Zero-point energy of ²³Na²⁰⁵Tl from local energies

The ¹Σ⁺ state of ²³Na²⁰⁵Tl, not rotating, is modelled in cm⁻¹ on the whole line by

H = −0.509 d²/dx² + V, V = 8800y² + 200y³ + 200y⁴, y = 1 − e⁻ˣ < 1.

Here x = 0.79(r − 3.271) for a bond length r in Å, and the reduced mass 20.671 u gives the kinetic coefficient K = 0.509. V was fitted to CCSD(T)/def2-TZVPP energies from 2.85 to 3.83 Å (rms error 0.4 cm⁻¹ about its unrounded minimum) and made to keep a single well outside that range; the rounded numbers define H.

Enclose the lowest eigenvalue E₀, and test the spectroscopic formulas for ²³Na²⁰⁵Tl against it. All claims are about this model, not about experiment.

Bounds, including any figure marked "at least", are rounded outwards (lower ones down, upper ones up). Slacks and percentages come from the printed numbers.

Expanding, V = 8800(x² − 0.9773x³ + 0.572x⁴ + …). Perturbation theory then gives levels Y₀₀ + ωₑ(v + ½) − ωₑxₑ(v + ½)², with ωₑ = 2√(0.509·8800) = 133.8536514, ωₑxₑ = 0.4747884 and Dunham's constant Y₀₀ = 0.0028345.

A Morse curve D(y − η)² has levels (2v + 1)√(KD)(1 − η) − K(v + ½)². With D = 8752.2 and η = −6.4×10⁻⁵, V minus that curve is about −3.585×10⁻⁵ − 1.12y + 47.8y² + 200y³ + 200y⁴, which is at least −0.007 (lowest at y = 0.011). So

E₀ ≥ √(0.509·8752.2)·1.000064 − 0.509/4 − 0.007 ≥ 66.61.

For A = d/dx + W(y), H = K A†A + U with U = V − KW² + K(1 − y)dW/dy, so E₀ ≥ min U. A linear W repeats the Morse comparison. A term wy² in W would cancel the 200y³ at w ≈ 1.49, and keeps U bounded below for |w| < √(200/0.509) = 19.8. Take

W = −0.48864 + 131.492y + 1.493y²,
U ≈ 66.80789 − 0.0007626y − 1.462y² + 0.1487y³ + 198.9y⁴.

U has minima 66.80522 at y = −0.061 and 66.80520 at y = 0.060, so E₀ ≥ 66.8051. That removes 97% of the Morse bound's slack. It is still 0.0058 under the best upper bound below, 66.8109419. In an uncertified grid solution the discarded K⟨A†A⟩ accounts for under 10⁻⁵ cm⁻¹, and the rest is the mean of U above the bound.

From above, take φ = exp(−131.02x − 131.5e⁻ˣ). Integrating by parts, 263⟨yⁿ⁺¹⟩ = (0.96 − n)⟨yⁿ⟩ + n⟨yⁿ⁻¹⟩, so ⟨y⟩ = 0.003650, ⟨y²⟩ = 0.00380172621, ⟨y³⟩ = 1.2725×10⁻⁵ and ⟨y⁴⟩ = 4.3267×10⁻⁵. The kinetic energy is 0.509·131.02/2, and

E₀ ≤ ⟨H⟩ ≈ 33.3445900 + 33.4551906 + 0.0025449 + 0.0086534, at most 66.810979.

The local energy Hφ/φ ≈ 66.816 − 2.677y − 1.755y² + 200y³ + 200y⁴ has variance σ² = 0.013268. Also V ≥ 8750y² − 0.1, which puts E₁ above 198.9. Temple's inequality, E₀ ≥ ⟨H⟩ − σ²/(E₁ − ⟨H⟩), then lowers ⟨H⟩ by 0.013268/(198.9 − 66.810979) ≈ 0.0001004, to E₀ ≥ 66.810878.

Now multiply φ by a polynomial F(y). Any positive ψ gives Barta's bound E₀ ≥ min Hψ/ψ, which is the factorization with W = −ψ′/ψ; a linear program chooses F for it. Temple's bound uses the F of lowest energy (Ritz's). Each slack is the distance below 66.8109419, relative to the anharmonic shift |E₀ − ωₑ/2| = 0.116.

degree ≤ | Barta | slack | Temple | slack | Ritz (upper) | time
0 | 46.74 | 17300% | 66.810878 | 0.055% | 66.810979 | 200 ms
2 | 66.67 | 122% | 66.810878 | 0.055% | 66.810974 | 400 ms
4 | 66.799 | 10% | 66.8109418 | 8.6×10⁻⁵% | 66.8109420 | 400 ms
6 | 66.81063 | 0.27% | 66.8109418 | 8.6×10⁻⁵% | 66.8109419 | 700 ms
8 | 66.8109363 | 0.0048% | 66.8109418 | 8.6×10⁻⁵% | 66.8109419 | 1.1 s

Barta's certificate for degree ≤ 6 is F = 1 + 0.008731y + 0.005653y² − 0.4909y³ − 0.748y⁴ − 0.52y⁵ + 0.75y⁶. Its local energy dips to 66.810640 at y = −0.122, 66.810638 at y = −0.010 and 66.810635 at y = 0.093, while φ has an rms width of 0.062 in y. Sturm's theorem shows that neither F nor (H − 66.81063)(Fφ)/φ has a root with y ≤ 1.

Barta's bound passes Temple's for φ alone at degree 8. For ²³Na²⁰⁵Tl the best enclosure is 66.8109418 ≤ E₀ ≤ 66.8109419 cm⁻¹. Hence ωₑ/2 = 66.927 is too high by at least 0.11, ωₑ/2 − ωₑxₑ/4 = 66.80813 is too low by at least 0.0028 and ωₑ/2 − ωₑxₑ/4 + Y₀₀ = 66.8109631 is too high by at least 2.1×10⁻⁵.

Gaps and ratios use the printed bounds unless stated. Intermediate decimals and uncertified values are each rounded from full precision. The final lower bound is the table's at degree 4, and the worked certificates are lower rungs.